The order of the low levels of Li₂H₂⁶⁺ (pair of crossed bonds R apart, R = 1.25 bohr)

Two electrons move in the continuum around fixed nuclei: the bonds Li(1)–Li(2) and H(1)–H(2) have length R and are perpendicular to each other and to the line between their midpoints, which are R apart, where R = 1.25. In atomic units Ĥ = h₁ + h₂ + 1/r₁₂, with h = −∇²/2 − 3/r_Li(1) − 3/r_Li(2) − 1/r_H(1) − 1/r_H(2). Energies omit the nuclear repulsion, 1/1.25 + 9/1.25 + 4·3/1.531 ≈ 15.838. The point group is C2v, with Li(1) at (0.63, 0, −0.31), Li(2) at (−0.63, 0, −0.31), H(1) at (0, 0.63, 0.94) and H(2) at (0, −0.63, 0.94). Levels are numbered 1¹A₁, 2¹A₁, … in each sector. How much of their order can be proved?

Bounds are rounded outwards (lower ones down, upper ones up). Gaps come from the printed numbers.

The states of h below −1.48 are counted by the eigenvalues above 1 of its Birman–Schwinger kernel. Expanding that in 2024 Sturmians, with a bound on the rest, shows that eigenvalue number 30 is at most 0.978, so there are only 29: 12×a₁ + 7×b₁ + 7×b₂ + 3×a₂. Gaussian orbitals |i⟩ approximate those, and 3×a₁ + 2×b₁ + b₂ + a₂ more allow for correlation. Bounds on their residuals prove h ≥ Σ eᵢ|i⟩⟨i| − 1.48(1 − P), where P projects on all 36. These are the main ones used below, with their radius about the centre of charge, their mean inverse distance from each kind of centre (which shows where they sit) and their e:

orbital | √⟨r²⟩ | ⟨1/r_Li(1)⟩ | ⟨1/r_H(1)⟩ | e
1a₁ | 0.793 | 1.88 | 0.70 | −8.757
1b₁ | 0.894 | 2.04 | 0.65 | −7.598
2a₁ | 1.15 | 0.88 | 1.19 | −5.210
1b₂ | 1.22 | 0.88 | 0.81 | −4.648
3a₁ | 1.6 | 0.88 | 0.58 | −3.793
4a₁ | 1.5 | 0.96 | 0.59 | −3.704
2b₁ | 1.6 | 0.78 | 0.73 | −3.477
2b₂ | 1.6 | 0.67 | 0.91 | −3.262

Without repulsion a configuration has its bare energy, the sum of its e. A state with an electron outside P is only known to lie above −8.757 − 1.48 = −10.237, a ceiling on every bound from these orbitals. Bazley's projection restores part of the repulsion: by Cauchy–Schwarz, 1/r₁₂ is at least the operator that is (Q r₁₂ Q)⁻¹ on a set Q of configurations and 0 elsewhere, so that replacement lowers every level. Here Q holds all 1296 products, and the true Ĥ in the same space gives upper bounds (160 s). Each gap is relative to the level's distance below the one-electron ion at −8.747.

level | leading configuration (uncertified) | its bare energy | lower | upper | gap
1¹A₁ | (1a₁)² 95% | −8.757 − 8.757 = −17.514 | −16.313 | −16.235 | 1.0%
1³B₁ | 1a₁ 1b₁ over 99% | −8.757 − 7.598 = −16.355 | −15.545 | −15.510 | 0.52%
1¹B₁ | 1a₁ 1b₁ 97% | −8.757 − 7.598 = −16.355 | −14.726 | −14.528 | 3.4%
2¹A₁ | (1b₁)² 89% | −7.598 − 7.598 = −15.196 | −13.924 | −13.778 | 2.9%
1³A₁ | 1a₁ 2a₁ 99% | −8.757 − 5.210 = −13.967 | −13.225 | −13.190 | 0.79%
3¹A₁ | 1a₁ 2a₁ 93% | −8.757 − 5.210 = −13.967 | −13.106 | −13.027 | 1.8%
1³B₂ | 1a₁ 1b₂ 98% | −8.757 − 4.648 = −13.405 | −12.646 | −12.608 | 0.98%
1¹B₂ | 1a₁ 1b₂ 97% | −8.757 − 4.648 = −13.405 | −12.554 | −12.480 | 2.0%
2³B₁ | 1b₁ 2a₁ 97% | −7.598 − 5.210 = −12.808 | −12.081 | −12.044 | 1.1%
2¹B₁ | 1b₁ 2a₁ 88% | −7.598 − 5.210 = −12.808 | −12.056 | −12.009 | 1.4%
2³A₁ | 1a₁ 3a₁ 83% | −8.757 − 3.793 = −12.550 | −11.871 | −11.844 | 0.87%
4¹A₁ | 1a₁ 3a₁ 81% | −8.757 − 3.793 = −12.550 | −11.794 | −11.740 | 1.8%
3³A₁ | 1a₁ 4a₁ 81% | −8.757 − 3.704 = −12.461 | −11.710 | −11.660 | 1.7%
5¹A₁ | 1a₁ 4a₁ 77% | −8.757 − 3.704 = −12.461 | −11.610 | −11.502 | 3.9%
3³B₁ | 1a₁ 2b₁ 95% | −8.757 − 3.477 = −12.234 | −11.593 | −11.562 | 1.1%
1¹A₂ | 1b₁ 1b₂ 74% | −7.598 − 4.648 = −12.246 | −11.528 | −11.492 | 1.3%
3¹B₁ | 1a₁ 2b₁ 84% | −8.757 − 3.477 = −12.234 | −11.527 | −11.460 | 2.5%
1³A₂ | 1b₁ 1b₂ 87% | −7.598 − 4.648 = −12.246 | −11.510 | −11.471 | 1.4%
2³B₂ | 1a₁ 2b₂ 98% | −8.757 − 3.262 = −12.019 | −11.399 | −11.361 | 1.5%
2¹B₂ | 1a₁ 2b₂ 96% | −8.757 − 3.262 = −12.019 | −11.378 | −11.329 | 1.9%

The same calculation puts every other level at −11.247 or above, so exactly 11·1 + 9·3 = 38 states lie lower, counting each level's spin and spatial degeneracy. The proved order is 1¹A₁ < 1³B₁ < 1¹B₁ < 2¹A₁ < 1³A₁ < 3¹A₁ < 1³B₂ < 1¹B₂ < {2³B₁, 2¹B₁} < 2³A₁ < 4¹A₁ < 3³A₁ < {5¹A₁, 3³B₁, 1¹A₂, 3¹B₁, 1³A₂} < {2³B₂, 2¹B₂}, with chains of overlapping enclosures in braces. Within braces, 3³B₁ lies below 1¹A₂, 3¹B₁ and 1³A₂.

Separate Temple–Lehmann bounds with correlated Gaussians narrow 1¹A₁ to [−16.2401475, −16.2401197], 1³B₁ to [−15.51148549, −15.51147700], 1¹B₁ to [−14.5453151, −14.5452884], 2¹A₁ to [−13.78980, −13.78965] and 3¹A₁ to [−13.03558, −13.03520].

Where one configuration makes up at least half of both a triplet and a singlet of the same symmetry, the best of these enclosures test Hund's rule. The means are those of the pure configuration in each spin:

configuration | levels | ⟨r₁₂⟩ | ⟨1/r₁₂⟩ | singlet − triplet | lower level
1a₁ 1b₁ | 1³B₁, 1¹B₁ | 1.33, 0.703 | 0.833, 1.93 | [0.96616190, 0.96619709] | triplet
1a₁ 2a₁ | 1³A₁, 3¹A₁ | 1.46, 1.33 | 0.782, 0.953 | [0.15442, 0.18980] | triplet
1a₁ 1b₂ | 1³B₂, 1¹B₂ | 1.43, 1.29 | 0.811, 0.980 | [0.054, 0.166] | triplet
1b₁ 2a₁ | 2³B₁, 2¹B₁ | 1.48, 1.45 | 0.774, 0.869 | [−0.012, 0.072] | undecided
1a₁ 3a₁ | 2³A₁, 4¹A₁ | 1.57, 1.51 | 0.746, 0.879 | [0.050, 0.131] | triplet
1a₁ 4a₁ | 3³A₁, 5¹A₁ | 1.52, 1.46 | 0.806, 1.01 | [0.050, 0.208] | triplet
1a₁ 2b₁ | 3³B₁, 3¹B₁ | 1.73, 1.71 | 0.684, 0.762 | [0.035, 0.133] | triplet
1b₁ 1b₂ | 1³A₂, 1¹A₂ | 1.43, 1.41 | 0.814, 0.884 | [−0.057, 0.018] | undecided
1a₁ 2b₂ | 2³B₂, 2¹B₂ | 1.74, 1.72 | 0.662, 0.705 | [−0.017, 0.070] | undecided